Branching on symmetry in a 2-RDM bound: 8 electrons in 6 orbitals of propynal with its C3–H6 bond stretched to 2.85 Å

Propynal (C₃H₂O, SMILES C#CC=O, with its heavy atoms numbered from the left), with its C3–H6 bond stretched from 1.11 to 2.85 Å. It lies in the xy plane. Bond lengths in Å: C3–O 1.20. We keep 8 electrons in 6 atom-centred combinations of RHF/6-31G orbitals, and freeze the other 20. They are 1 = sp(O), 2 = sp(C3→H6), 3 = s(H6), 4 = pz(C3), 5 = pz(O), 6 = p(O).

H = Σ h_pq E_pq + ½ Σ (pq|rs)(E_pq E_rs − δ_qr E_ps), where E_pq = a_p†a_q + b_p†b_q, and a and b annihilate up and down electrons. Our bounds are for this finite model, defined by these rounded integrals, with h_pq = h_qp, (pq|rs) = (qp|rs) = (rs|pq) and all others zero. Repulsion integrals under 2 were replaced by their mean field. All energies are in millihartree.
h11 = −4600, h22 = −2826, h33 = −1629, h44 = −2789, h55 = −4281, h66 = −4279, h12 = 53, h13 = −10, h16 = −3, h23 = 38, h26 = −128, h36 = −16, h45 = −121
(11|11) = 893, (11|22) = 300, (11|33) = 143, (11|44) = 320, (11|55) = 755, (11|66) = 745, (22|22) = 643, (22|33) = 229, (22|44) = 550, (22|55) = 335, (22|66) = 342, (33|33) = 579, (33|44) = 193, (33|55) = 152, (33|66) = 156, (44|44) = 628, (44|55) = 365, (44|66) = 359, (55|55) = 817, (55|66) = 727, (66|66) = 800
(12|12) = 2, (14|14) = 3, (15|15) = 118, (16|16) = 115, (23|23) = 5, (24|24) = 49, (25|25) = 2, (26|26) = 5, (45|45) = 5, (46|46) = 2, (56|56) = 41
(11|12) = 5, (11|13) = −2, (11|16) = −11, (11|23) = −12, (11|26) = −5, (11|36) = 8, (11|45) = −20, (22|12) = −8, (22|16) = 6, (22|23) = −16, (22|26) = −4, (22|36) = −2, (22|45) = −8, (33|13) = −3, (33|16) = 5, (33|23) = −8, (33|26) = −5, (33|36) = 11, (44|12) = −4, (44|23) = −19, (44|26) = 3, (44|36) = −3, (44|45) = −6, (55|12) = −4, (55|16) = −2, (55|23) = −14, (55|36) = 7, (55|45) = −14, (66|12) = −5, (66|16) = 3, (66|23) = −14, (66|36) = 8, (66|45) = −12
(12|16) = −6, (13|16) = 2, (14|15) = −10, (14|24) = −5, (15|24) = 5, (15|25) = −8, (15|35) = 3, (15|46) = −2, (15|56) = 2, (16|26) = −8, (16|36) = 3, (24|25) = −3, (24|46) = −2, (24|56) = 3, (26|45) = 2

We want a narrow window on the energy E of the lowest singlet. Does symmetry help more than further positivity conditions? The variational 2-RDM (two-electron reduced density matrix) lower bound, or bootstrap, is a semidefinite program. Its unknowns are the one- and two-body moments (expectation values), and it minimizes ⟨H⟩ under conditions that the true state meets. The moments that it finds, the minimizer, need not be those of any state. They can be taken real, and averaged over spin rotations and the changes of orbitals' signs that leave H unchanged. We start with the sum rules ⟨N⟩ = 8, ⟨E_pq N⟩ = 8⟨E_pq⟩ and ⟨S²⟩ = 0, and with ⟨O†O⟩ ≥ 0 for every O that removes two electrons (the P condition), adds two (Q) or moves one (G). Our plan from the start is to branch on a symmetry. In the first step we compare that with some cheap conditions, and then we set a target for the gap. At each later step we try further conditions, going on to larger ones, up to a limit, if none gains much. We shortlist them by their results, and from that list keep the cheapest that meets the target, or else the cheapest that gains at least half as much as the best.

For orbital 1, say, α1 = a1†a1, β1 = b1†b1, α1′ = 1 − α1, n1 = E11, m1 = 2 − n1, q1 = n1 − 1, S1 is its spin, and z1 and s1 project on zero and single occupation. A configuration lists the number of electrons in each orbital. The upper bound comes from a trial state, here the lowest singlet eigenvector, at −17381.949. Its main configurations, with their weights rounded down, are 211112 42.1%, 211022 20.4%, 221021 14.3%, 221111 7.7%, 211202 4.2%, 202112 2.4%. Numbers are computed in floating point unless they are called proved. Proved bounds are rounded outwards. Unproved energies and gains can be off by 1 in their last digit, as we round them so that they add up. Working uses the printed numbers, an expectation value given without working uses the unrounded moments, and a 0 may be a small number rounded.

Step 1. P, Q and G give −17386.344, which leaves a gap of 4.395. We show a few of the moments, rounded, in units of 10⁻⁴. We mostly pick ones that differ a lot from the trial state's, or that a test below depends on.
moment | meaning | trial state | minimizer
q4 | excess electrons in pz(C3) | −3401 | −3325
s4 | pz(C3) singly occupied | 5564 | 5631
S2·S4 | spin correlation of sp(C3→H6) and pz(C3) | 331 | 581
S2·S5 | spin correlation of sp(C3→H6) and pz(O) | −369 | −611
S3·S4 | spin correlation of s(H6) and pz(C3) | −359 | −607
E26 | an electron from p(O) to sp(C3→H6) | 4212 | 4220
E42² | a pair from sp(C3→H6) to pz(C3) | −246 | −401
Against the trial state, the minimizer changes the terms of H that move no electrons by −6.25. Among the others, it saves most on moving a pair from sp(C3→H6) to pz(C3) (−0.76), then an electron from p(O) to sp(C3→H6) (−0.29), then an electron from p(O) to s(H6) (−0.24).

To find the numbered tests, we scan thousands of simple inequalities at the minimizer, and pick a few that it breaks, favouring short ones with a large estimated gain.

(1) X = q4 + q5, the electrons in pz(C3) and pz(O) less 2, takes integer values, so X² ≥ X.
⟨X⟩ = ⟨q4 + q5⟩ = −3325 + 3407 = 82
⟨X²⟩ = ⟨2 − s4 − s5 + 2 q4q5⟩ = 20000 − 5631 − 5610 + 2(−4355) = 49
⟨½X(X − 1)⟩ = ½(49) − ½(82) = −16.5, which is impossible. The trial state gives 14.8.

Erdahl's T1 condition is ⟨O†O + OO†⟩ ≥ 0 for any sum O of products of three annihilators. The three-body terms cancel. T2 is like T1, but for products of a creator followed by two annihilators. Three sets in braces give the orbitals for each of O's three factors. We can ask that a few orbitals have a positive reduced density matrix, with only the electron numbers and spins that the other orbitals can complete. Its higher moments are new unknowns, shared with any other condition on those orbitals.
A condition's cost is its number of Lagrange multipliers: one for an equation or inequality, and r(r + 1)/2 for each spin block with r rows, which makes 2034 for P, Q and G. Its least eigenvalue is that of its matrix at the current minimizer, in the moments' units, with a row for each distinct product of operators. Its gain is the rise in the bound when we add it and solve again. A density matrix has a row for each allowed state. Higher moments are chosen to make the least eigenvalue as large as possible, even where kept conditions share them.
To search for good orbitals for a type of condition, we estimate the gains of many choices, solve with up to three of the most promising, and list the best. Other candidates may just take the orbitals of a numbered test. In all we solve with 10 conditions, and list 5.
condition | cost | least eigenvalue | gain
density matrix of {4,5} | 15 | −3.6 | 0.084
(1) for every choice of orbitals | 15 | – | 0.053
T1 on {2,4}{2,5}{4,6} | 88 | −64 | 0.852
density matrix of {2,4,5} | 91 | −11 | 1.600
T2 on {4,5}†{2,3}{1,3,6} | 308 | −70 | 1.451

Now consider symmetry. Every term of H changes the number of electrons in {4,5} by an even amount, so an eigenstate can be taken to have a definite parity there, which is that of the number of singly occupied orbitals.
{4,5} is even in the trial state, which requires −s4 + s5 = 0. The minimizer has ⟨−s4 + s5⟩ = −5631 + 5610 = −21, which shows that it mixes in the other parity.

We can add the density matrix of such a set with both parities, or branch: solve once with only its even states and once with only its odd ones, and take the lower of the two bounds.
orbitals | both parities | even | odd | gain
{4,5} | −17386.260 | −17385.435 | −17238.555 | 0.909
As planned, we branch on {4,5}, which gains less than the best of the conditions above, even though we put a low cap on their cost. The density matrix with both parities already gives 0.084 of that gain. Adding all of T1 instead would gain 2.813 at a cost of 2695. The odd branch is already above the trial state, so only the even one needs more work, and its gap is 3.486. We set a target of 0.4. From now on, a density matrix keeps only the states that can occur in that branch.

Step 2.
moment | meaning | trial state | minimizer
S2·S4 | spin correlation of sp(C3→H6) and pz(C3) | 331 | 462
S3·S4 | spin correlation of s(H6) and pz(C3) | −359 | −451
S3·S5 | spin correlation of s(H6) and pz(O) | 322 | 416
S4·S5 | spin correlation of pz(C3) and pz(O) | −4136 | −4194
E42² | a pair from sp(C3→H6) to pz(C3) | −246 | −384

(2) X = α3 + α4 + α5 − α1′ − β4 − β5 takes integer values, so X(X − 1) ≥ 0.
⟨½X(X − 1)⟩ = ⟨α1′ + β4 + β5 − α1′α3 − α1′α4 + α1′β4 − α1′α5 + α1′β5 + α3α4 − α3β4 + α3α5 − α3β5 − α4β4 + α4α5 − β4α5 − α4β5 + β4β5 − α5β5⟩ = 40 + 3322 + 6700 − 38 − 15 + 14 − 31 + 32 + 1602 − 1903 + 3655 − 3378 − 520 + 25 − 2821 − 2821 + 25 − 3898 = −10, which is impossible. The trial state gives 27.9. Mixing in 10/37.9 ≈ 26% of the trial state would repair it, so alone it can close at most that much of the gap.

(3) This tests the spins and occupations of sp(C3→H6), pz(C3) and pz(O) with the T2 operators u = b4†a4a5 and v = b2†a2a5, writing (u,v) for ⟨u†v + vu†⟩.
(u,u) = ⟨α4β4′α5 + α4′β4α5′⟩ = ⟨β4 − α4β4 + α4α5 − β4α5⟩ = 3322 − 520 + 25 − 2821 = 6
(v,v) = ⟨α2β2′α5 + α2′β2α5′⟩ = ⟨β2 − α2β2 + α2α5 − β2α5⟩ = 6111 − 2591 + 4140 − 4438 = 3222
(u,v) = ⟨−a2†b4†b2a4⟩ = 308
For O = 12u − v, (O,O) = 144(6) + 3222 − 24(308) = −3306, which is impossible. The trial state gives 1601. So alone it can close at most 3306/4907 ≈ 67% of the gap.

Braces limit O to some orbitals. Doublet or quartet limits O to that spin.
We solve with 16 conditions, and list 8.
condition | cost | least eigenvalue | gain
(2) alone | 1 | – | 0.031
(3) alone | 1 | – | 0.278
density matrix of {2,4,5} | 33 | −36 | 0.764
T2 on {2,4}†{5}{2,4} | 46 | −51 | 0.412
T1 on {2,3,4,5} | 220 | −60 | 0.753
T2 on {2,4,5}†{2,4}{4,5} | 276 | −82 | 0.623
quartet T2 on {2,3,4,6}†{2,4,5}{3,4,5} | 300 | −54 | 1.177
T1 on {3,4}{3,4,5}{2,4,5,6} | 328 | −73 | 1.052
We keep the density matrix of {2,4,5}, and the gap falls to 2.722.

Step 3.
moment | meaning | trial state | minimizer
q2q5 | excess electrons in sp(C3→H6) times excess electrons in pz(O) | 1471 | 1533
S2·S6 | spin correlation of sp(C3→H6) and p(O) | −249 | −322
S5·S6 | spin correlation of pz(O) and p(O) | 8 | 35
E26 | an electron from p(O) to sp(C3→H6) | 4212 | 4262
E32q4 | an electron from sp(C3→H6) to s(H6), times excess electrons in pz(C3) | −1512 | −1578

(4) This tests the amplitude for moving an electron from sp(C3→H6) to s(H6) with the T2 operators u = b2†a4a5, v = b3†a4a5, w = b4†a2a5 and x = b5†a2a4.
(u,u) = ⟨β2′α4α5 + β2α4′α5′⟩ = ⟨β2 − β2α4 − β2α5 + α4α5⟩ = 20
(v,v) = ⟨β3′α4α5 + β3α4′α5′⟩ = ⟨β3 − β3α4 − β3α5 + α4α5⟩ = 6
(w,w) = ⟨α2β4′α5 + α2′β4α5′⟩ = ⟨β4 − α2β4 + α2α5 − β4α5⟩ = 2972
(x,x) = ⟨α2α4β5′ + α2′α4′β5⟩ = ⟨β5 + α2α4 − α2β5 − α4β5⟩ = 1426
(u,v) = ⟨b3†b2 − b3†b2α4 − b3†b2α5⟩ = 29
(u,w) = ⟨−a4†b4†b2a2⟩ = 177
(u,x) = ⟨a5†b5†b2a2⟩ = −28
(v,w) = ⟨−a4†b4†b3a2⟩ = 40
(v,x) = ⟨a5†b5†b3a2⟩ = −34
(w,x) = ⟨−a5†b5†b4a4⟩ = −1228
For O = 14u − 14v − w − x, (O,O) = 196(20) + 196(6) + 2972 + 1426 − 392(29) − 28(177) − 28(−28) + 28(40) + 28(−34) + 2(−1228) = −8334, which is impossible. The trial state gives 4392. So alone it can close at most 8334/12726 ≈ 65% of the gap.

We solve with 15 conditions, and list 8.
condition | cost | least eigenvalue | gain
(4) alone | 1 | – | 0.151
(4) with any coefficients | 10 | −21 | 0.152
density matrix of {2,3,6} | 91 | −3.7 | 0.384
quartet T1 | 210 | 0.14 | 0.000
T1 on {1,2,3,6} | 220 | −25 | 0.256
T1 on {3,5}{4,5}{2,3,5,6} | 238 | −32 | 0.409
quartet T2 on {2,3,4,6}†{2,4,5}{3,4,5} | 300 | −40 | 0.633
quartet T2 on {2,3,5,6}†{2,4,5}{3,4,5} | 300 | −38 | 0.754
We keep the density matrix of {2,3,6}, and the gap falls to 2.338.

Step 4. The unit is now 10⁻⁵.
moment | meaning | trial state | minimizer
z1 | sp(O) empty | 48 | 67
S1·S3 | spin correlation of sp(O) and s(H6) | −330 | −352
S2·S5 | spin correlation of sp(C3→H6) and pz(O) | −3687 | −4019
S2·S6 | spin correlation of sp(C3→H6) and p(O) | −2485 | −2859
E26 | an electron from p(O) to sp(C3→H6) | 42120 | 42507
Against the trial state, the minimizer changes the terms of H that move no electrons by −1.52. Among the others, it saves most on moving an electron from p(O) to sp(C3→H6) (−1.09), then a pair from sp(C3→H6) to pz(C3) (−0.39).

(5) This tests the amplitude for moving an electron from sp(O) to s(H6) with the T2 operators u = b1†a1a3, v = b1†a1a2 and w = b3†a1a3.
(u,u) = ⟨α1β1′α3 + α1′β1α3′⟩ = ⟨α1′ − α1′β1′ − α1′α3 + β1′α3⟩ = 409 − 67 − 394 + 160 = 108
(v,v) = ⟨α1β1′α2 + α1′β1α2′⟩ = ⟨α1′ − α1′β1′ − α1′α2 + β1′α2⟩ = 409 − 67 − 350 + 261 = 253
(w,w) = ⟨α1α3β3′ + α1′α3′β3⟩ = ⟨α3 − α1′α3 + α1′β3 − α3β3⟩ = 52556 − 394 + 160 − 7787 = 44535
(u,v) = ⟨−a3†a2α1′ + a3†a2β1′⟩ = −3 + 155 = 152
(u,w) = ⟨b3†b1α1′ − b3†b1α3⟩ = −14 − 2277 = −2291
(v,w) = ⟨−a2†b3†b1a3⟩ = −2599
For O = 20u − 3v + w, (O,O) = 400(108) + 9(253) + 44535 − 120(152) + 40(−2291) − 6(−2599) = −4274, which is impossible. The trial state gives 2612. So alone it can close at most 4274/6886 ≈ 62% of the gap.

T2′ extends T2 by letting each of its two squares add its own single annihilators, on any of the same orbitals, to O.
We solve with 31 conditions, and list 12. From a long list like this one we also drop some at random, but never the best of all.
condition | cost | least eigenvalue | gain
(5) alone | 1 | – | 0.012
density matrix of {1,2,3} | 91 | −2.5 | 0.063
density matrix of {2,4,5,6} | 161 | −63 | 1.518
T2 on {3,6}†{2,3}{4,5} | 172 | −139 | 0.064
quartet T1 | 210 | 1.3 | 0.000
T1 on {2,4,5,6} | 220 | −152 | 0.199
quartet T2 on {2,3,5,6}†{2,4,5}{3,4,5} | 300 | −417 | 0.461
T2′ on {4,5}†{2,3,6}{2,3,6} | 427 | −339 | 0.403
T2 on {1,2,3,6}†{2,3}{4,5} | 664 | −379 | 0.396
T1 on {2,3,4,5,6} | 875 | −525 | 0.816
quartet T2 on {2,3,4,5,6} | 1275 | −544 | 1.274
T1 on {2,3,6}{1,4,5,6}{1,2,3,4,5} | 2020 | −477 | 0.963
We keep the density matrix of {2,4,5,6}, and the gap falls to 0.820.

Step 5. The unit is now 10⁻⁴.
moment | meaning | trial state | minimizer
m1 | holes in sp(O) | 76 | 91
m1q3 | holes in sp(O) times excess electrons in s(H6) | 23 | 39
m1q5 | holes in sp(O) times excess electrons in pz(O) | 44 | 62
E21 | an electron from sp(O) to sp(C3→H6) | −663 | −684
E51² | a pair from sp(O) to pz(O) | −98 | −116

A triangle inequality says that the probabilities of an occupation pattern on three spin orbitals and of its opposite have a nonnegative sum.
We solve with 7 conditions, and list 5.
condition | cost | least eigenvalue | gain
density matrix of {2,3,5,6} | 360 | −1.2 | 0.345
all triangle inequalities | 440 | 1.8 | 0.000
quartet T2 on {2,3,6}†{2,4,5,6}{3,4,5,6} | 465 | −9.5 | 0.063
quartet T2 on {2,3,4,5,6} | 1275 | −18 | 0.196
doublet T1 | 2485 | −15 | 0.217
We keep the density matrix of {2,3,5,6}, and the gap falls to 0.475.

Step 6.
moment | meaning | trial state | minimizer
m1 | holes in sp(O) | 76 | 91
S1·S3 | spin correlation of sp(O) and s(H6) | −33 | −39
E21 | an electron from sp(O) to sp(C3→H6) | −663 | −686
E31 | an electron from sp(O) to s(H6) | 592 | 634
E31E12 | electrons from sp(O) to s(H6) and from sp(C3→H6) to sp(O) | −25 | −37

(6) This tests the amplitude for moving an electron from sp(C3→H6) to s(H6) with the T2 operators u = b1†a1a3, v = b1†a1a2, w = b1†a1a6 and x = b2†a1a3.
(u,u) = ⟨α1β1′α3 + α1′β1α3′⟩ = ⟨α1′ − α1′β1′ − α1′α3 + β1′α3⟩ = 45 − 6 − 44 + 17 = 12
(v,v) = ⟨α1β1′α2 + α1′β1α2′⟩ = ⟨α1′ − α1′β1′ − α1′α2 + β1′α2⟩ = 45 − 6 − 40 + 29 = 28
(w,w) = ⟨α1β1′α6 + α1′β1α6′⟩ = ⟨β1′ − α1′β1′ + α1′α6′ − β1′α6′⟩ = 45 − 6 + 0 − 2 = 37
(x,x) = ⟨α1β2′α3 + α1′β2α3′⟩ = ⟨α3 + α1′β2 − α1′α3 − β2α3⟩ = 5240 + 29 − 44 − 4671 = 554
(u,v) = ⟨−a3†a2α1′ + a3†a2β1′⟩ = −0 + 18 = 18
(u,w) = ⟨−a3†a6α1′ + a3†a6β1′⟩ = −0 + (−6) = −6
(u,x) = ⟨b2†b1α1′ − b2†b1α3⟩ = 4 − (−78) = 82
(v,w) = ⟨−a2†a6α1′ + a2†a6β1′⟩ = −1 + 5 = 4
(v,x) = ⟨−a2†b2†b1a3⟩ = 88
(w,x) = ⟨−a6†b2†b1a3⟩ = −62
For O = 16u − 7v + 2w − x, (O,O) = 256(12) + 49(28) + 4(37) + 554 − 224(18) + 64(−6) − 32(82) − 28(4) + 14(88) − 4(−62) = −526, which is impossible. The trial state gives 112.

We solve with 7 conditions, and list 4.
condition | cost | least eigenvalue | gain
density matrix of {1,2,3,6} | 287 | −0.54 | 0.079
density matrix of {1,2,3,4} | 360 | −0.34 | 0.172
T2 on {1,3,6}†{1,2}{1,3,6} | 681 | −3.0 | 0.031
quartet T2 on {1,2,3,4}†{1,3,4,5,6}{2,3,4,5,6} | 1830 | −4.5 | 0.077
We keep the density matrix of {1,2,3,6}, and the gap falls to 0.396.

That meets the target. Without branching, the same additions and the density matrix of {4,5} with both parities would leave 0.408. For comparison, the even branch would leave 1.359 with all of T1 at a cost of 2695, or 0.128 with all of T2′ at a cost of 30201.

For the conditions that we kept, the Lagrange multipliers write H as a constant plus terms with nonnegative expectation values (a sum-of-squares certificate, too long to print). Rounding them and the trial state, checking in exact arithmetic and rounding the result outwards proves that the odd branch is at least −17238.556, and that −17382.346 ≤ E ≤ −17381.949.
Evaluating the certificate in the trial state shows where the remaining gap is, rounded so as to add up: 0.017 in P, 0.066 in Q, 0.163 in G, 0.001 in the density matrix of {2,4,5}, 0.001 in the density matrix of {2,3,6}, 0.102 in the density matrix of {2,4,5,6}, 0.026 in the density matrix of {2,3,5,6} and 0.020 in the density matrix of {1,2,3,6}. The other condition has under 0.001.